A conformal image of the disc, of degree 5

The region is the image of |z| < 1 under f = z + z²/4 + z⁴/24 − z⁵/15. Bound the lowest eigenvalue λ of the continuum −∇² with a hard wall.

Bounds are rounded outwards (lower ones down, upper ones up). Gaps and percentages come from the printed bounds.

Here f′ = 1 + z/2 + z³/6 − z⁴/3, and 1/2 + 1/6 + 1/3 ≤ 1, so Re f′ > 0 and f is one-to-one, though the wall has a cusp wherever f′ vanishes on the rim. Pulled back to the disc, with z = r exp(iθ), the problem is −∇²ψ = λ|f′|²ψ. The area is π(1 + 1/8 + 1/144 + 1/45) ≤ 1.15417π, so with j = 2.4048255…, Faber–Krahn gives λ ≥ j²/1.15417 ≥ 5.010. The trial state 1 − r² gives λ ≤ 1/(1/6 + 1/96 + 1/4320 + 1/1890) ≤ 5.623. The torsion function solves −∇²w₁ = |f′|² term by term:

source | term of w₁ | ∫source×w₁/π
1 | (1 − r²)/4 | 1181/8640
r²/4 | (1 − r⁴)/64 | 0.011529
r⁶/36 | (1 − r⁸)/2304 | 0.000389
r⁸/9 | (1 − r¹⁰)/900 | 0.001042
r × cos θ | (r − r³)/8 × cos θ | 11/1080
−r⁷/9 × cos θ | −(r − r⁹)/720 × cos θ | −0.000225
r⁴/6 × cos 2θ | (r² − r⁶)/192 × cos 2θ | 0.000036
r³/3 × cos 3θ | (r³ − r⁵)/48 × cos 3θ | 0.000058
−r⁵/3 × cos 3θ | −(r³ − r⁷)/120 × cos 3θ | −0.000036
−2r⁴/3 × cos 4θ | −(r⁴ − r⁶)/30 × cos 4θ | 1/2700

The last column adds up to m₁ ≤ 0.16004. The disc with the same torsional rigidity πm₁ has a lower level (Kohler-Jobin), so λ ≥ j²/√(8m₁) ≥ 5.1110. Iterate −∇²wₙ₊₁ = |f′|²wₙ exactly, with mₙ = ∫|f′|²wₙ/π and m₀ = area/π. Then wₙ has the energy m₂ₙ₋₁/m₂ₙ, an upper bound, and the variance m₂ₙ₋₂/m₂ₙ − (m₂ₙ₋₁/m₂ₙ)². From below, Payne–Rayner's (∫ψ)² ≥ (4π/λ)∫ψ² gives λ²ⁿ⁺¹ ≥ 4/m₂ₙ, and Temple can use λ₂ ≥ 10, twice Faber–Krahn's bound (Krahn–Szegő).

n | m₂ₙ₋₁ | m₂ₙ | variance | Payne–Rayner | Temple | upper | Temple's gap/upper | time so far
1 | 0.160038 | 0.0298720 | 9.935 | 5.1160 | 3.217 | 5.358 | 40% | 3 ms
2 | 0.00576016 | 0.00111665 | 0.142 | 5.1384 | 5.129 | 5.159 | 0.58% | 10 ms
3 | 0.000216682 | 4.20541×10⁻⁵ | 0.0049 | 5.1425 | 5.1514 | 5.1525 | 0.021% | 50 ms

The best mixtures of the first two, three and four iterates put λ in [5.139, 5.154], [5.152193, 5.152233] and [5.152229, 5.152230]. Against the last upper bound, Faber–Krahn is 2.8% too low, and Kohler-Jobin 0.80%.